Gap of a frustration-free condensate with 4 modes

N bosons with annihilators a, b, c, d have the Hamiltonian H/N, where H = B₁†B₁ + B₂†B₂ + B₃†B₃ + B₄†B₄ + B₅†B₅ + B₆†B₆ + B₇†B₇ and
B₁ = a² − 4c²
B₂ = ab − b²
B₃ = ab − 4c²
B₄ = ad − 2cd
B₅ = b² − 4c²
B₆ = bc − 2c²
B₇ = bd − 2cd
Bound the least nonzero level Δ as N → ∞.

All bounds are rounded outwards (lower ones down, upper ones up).

H is a sum of positive terms hᵢⱼ, one for each pair of particles. On monomials in the creation operators it acts by differentiation, and is an integer matrix. It conserves n(d). Two particles: H = [[2,0,0,0,−8], [0,2,−2,0,−8], [0,−1,4,0,−8], [0,0,0,1,−4], [−8,−4,−8,−2,104]] on a²,ab,b²,bc,c²; H = [[1,0,−2], [0,1,−2], [−2,−2,8]] on ad,bd,cd; and H = 0 on any other pair. So a pair term has norm at most 105.621.

Upper bounds. A condensate φ on which every B vanishes has zero energy. Move one boson to an eigenvector of the weighted sum of ∇B∇Bᵀ/|φ|². That state is an eigenstate of H/N up to an error of order 1/√N, so each nonzero eigenvalue x is at least Δ. A search for condensates with low x gave these examples. By amplitudes a:b:c:d,
0:0:0:1 has [[1,0,−2,0], [0,1,−2,0], [−2,−2,8,0], [0,0,0,0]], x²(x − 1)(x − 9) = 0, so Δ ≤ 1.
2:2:1:0 has [[24,0,−48,0], [0,25,−50,0], [−48,−50,196,0], [0,0,0,0]]/9, x²(9x² − 245x + 600) = 0, so Δ ≤ 2.721.
2:2:1:6 has [[60,0,−120,0], [0,61,−122,0], [−120,−122,484,0], [0,0,0,0]]/45, x²(45x² − 605x + 732) = 0, so Δ ≤ 1.345.
2:2:1:1 has [[25,0,−50,0], [0,26,−52,0], [−50,−52,204,0], [0,0,0,0]]/10, x²(2x² − 51x + 117) = 0, so Δ ≤ (51 − 3√185)/4 ≤ 2.549.
2:2:1:2 has [[28,0,−56,0], [0,29,−58,0], [−56,−58,228,0], [0,0,0,0]]/13, x²(169x² − 3705x + 7308) = 0, so Δ ≤ 2.192.

Lower bounds. H² sums products of pair terms that coincide (≥ 0), share one particle (T) or are disjoint (R ≥ 0). If T + tR ≥ κH for n particles and some fixed t, averaging over the n-subsets of N particles gives T + tR(n − 3)/(N − 3) ≥ κH(N − 2)/(n − 2). For large N the left side is at most H², so Δ ≥ κ/(n − 2). For n = 3, κ is the least generalized eigenvalue away from the zero mode. On the classes of connected states on which H acts:
a³,a²b,a²c,ab²,abc,ac²,b³,b²c,bc²,c³: H = [[6,0,0,0,0,−8,0,0,0,0], [0,6,0,−2,0,−8,0,0,−8,0], [0,0,2,0,0,0,0,0,0,−24], [0,−2,0,8,0,−8,−6,0,−8,0], [0,0,0,0,3,−4,0,−2,0,−24], [−24,−8,0,−8,−2,104,0,0,0,0], [0,0,0,−2,0,0,12,0,−8,0], [0,0,0,0,−1,0,0,6,−4,−24], [0,−8,0,−8,0,0,−24,−4,106,−12], [0,0,−8,0,−4,0,0,−8,−4,312]], T = [[24,0,0,0,0,−32,0,0,0,0], [0,24,0,−16,0,−32,12,0,−32,96], [0,0,128,0,64,0,0,128,64,−4992], [0,−16,0,50,0,−24,−84,0,−16,96], [0,0,128,0,68,−8,0,122,72,−5016], [−96,−32,0,−24,−4,160,48,4,128,48], [0,4,0,−28,0,16,102,0,−72,96], [0,0,128,0,61,4,0,146,36,−4992], [0,−32,64,−16,36,128,−216,36,618,−3660], [0,32,−1664,32,−836,16,96,−1664,−1220,64920]], κ = −3.363
a²d,abd,acd,b²d,bcd,c²d: H = [[4,0,−2,0,0,−8], [0,4,−2,−2,−2,−8], [−4,−2,9,0,0,−4], [0,−1,0,6,−2,−8], [0,−2,0,−4,10,−8], [−8,−4,−2,−8,−4,120]], T = [[10,0,8,0,16,−136], [0,10,8,−8,10,−120], [16,8,24,36,16,−432], [0,−4,18,18,4,−128], [32,10,16,8,58,−536], [−136,−60,−216,−128,−268,3472]], 414κ⁵ − 15559κ⁴ + 76699κ³ − 51286κ² − 197736κ + 181120 = 0, κ = −1.530
ad²,bd²,cd²: H = [[2,0,−4], [0,2,−4], [−4,−4,16]], T = [[10,8,−36], [8,10,−36], [−36,−36,144]], (κ − 1)(κ − 9) = 0, κ = 1
That proves nothing.
For n = 4, t = 1, κ is the least generalized eigenvalue away from the zero mode. On the classes of connected states on which H acts:
the 15 states connected to a⁴: κ = −1.895
the 10 states connected to a³d: κ = −0.9315
a²d²,abd²,acd²,b²d²,bcd²,c²d²: H = [[6,0,−4,0,0,−8], [0,6,−4,−2,−4,−8], [−8,−4,18,0,0,−8], [0,−1,0,8,−4,−8], [0,−4,0,−8,19,−12], [−8,−4,−4,−8,−6,136]], T + R = [[44,8,−28,0,32,−256], [16,44,−28,0,−24,−208], [−56,−28,250,72,56,−1064], [0,0,36,60,−36,−240], [64,−24,56,−72,318,−1272], [−256,−104,−532,−240,−636,7488]], κ = 2.290
ad³,bd³,cd³: H = [[3,0,−6], [0,3,−6], [−6,−6,24]], T + R = [[30,24,−108], [24,30,−108], [−108,−108,432]], (κ − 2)(κ − 18) = 0, κ = 2
That proves nothing.

Lower bounds on Δ as n grows. Knabe's version uses only the n-particle gap ε and the pair term's norm, and the other columns are κ/(n − 2):
n | largest matrix | gap ε of H ≥ | Knabe (ε − 105.621)/(n − 2) | t = 0 | t = 1 | t = 100 | seconds
3 | 10 | 1.044 | none | fails (≈ −3.4) | fails (≈ −3.4) | fails (≈ −3.4) | 0.03
4 | 15 | 2.251 | none | fails (≈ −1.4) | fails (≈ −0.95) | 1 | 0.04
5 | 21 | 3.649 | none | fails (≈ −0.81) | fails (≈ −0.17) | 1 | 0.04
7 | 36 | 6 | none | fails (≈ −0.36) | 0.627 | 1 | 0.09
10 | 66 | 9 | none | fails (≈ −0.065) | 1 | 1 | 0.3
15 | 136 | 13.99 | none | 0.194 | 0.999999 | 0.999999 | 0.4
25 | 351 | 23.99 | none | 0.441 | 0.999999 | 0.999999 | 3

So Δ = 1 exactly. A worst state (uncertified) at n = 25, t = 100 has mean composition 2:2:≈0:96%, against 0:0:0:100% for the best condensate above.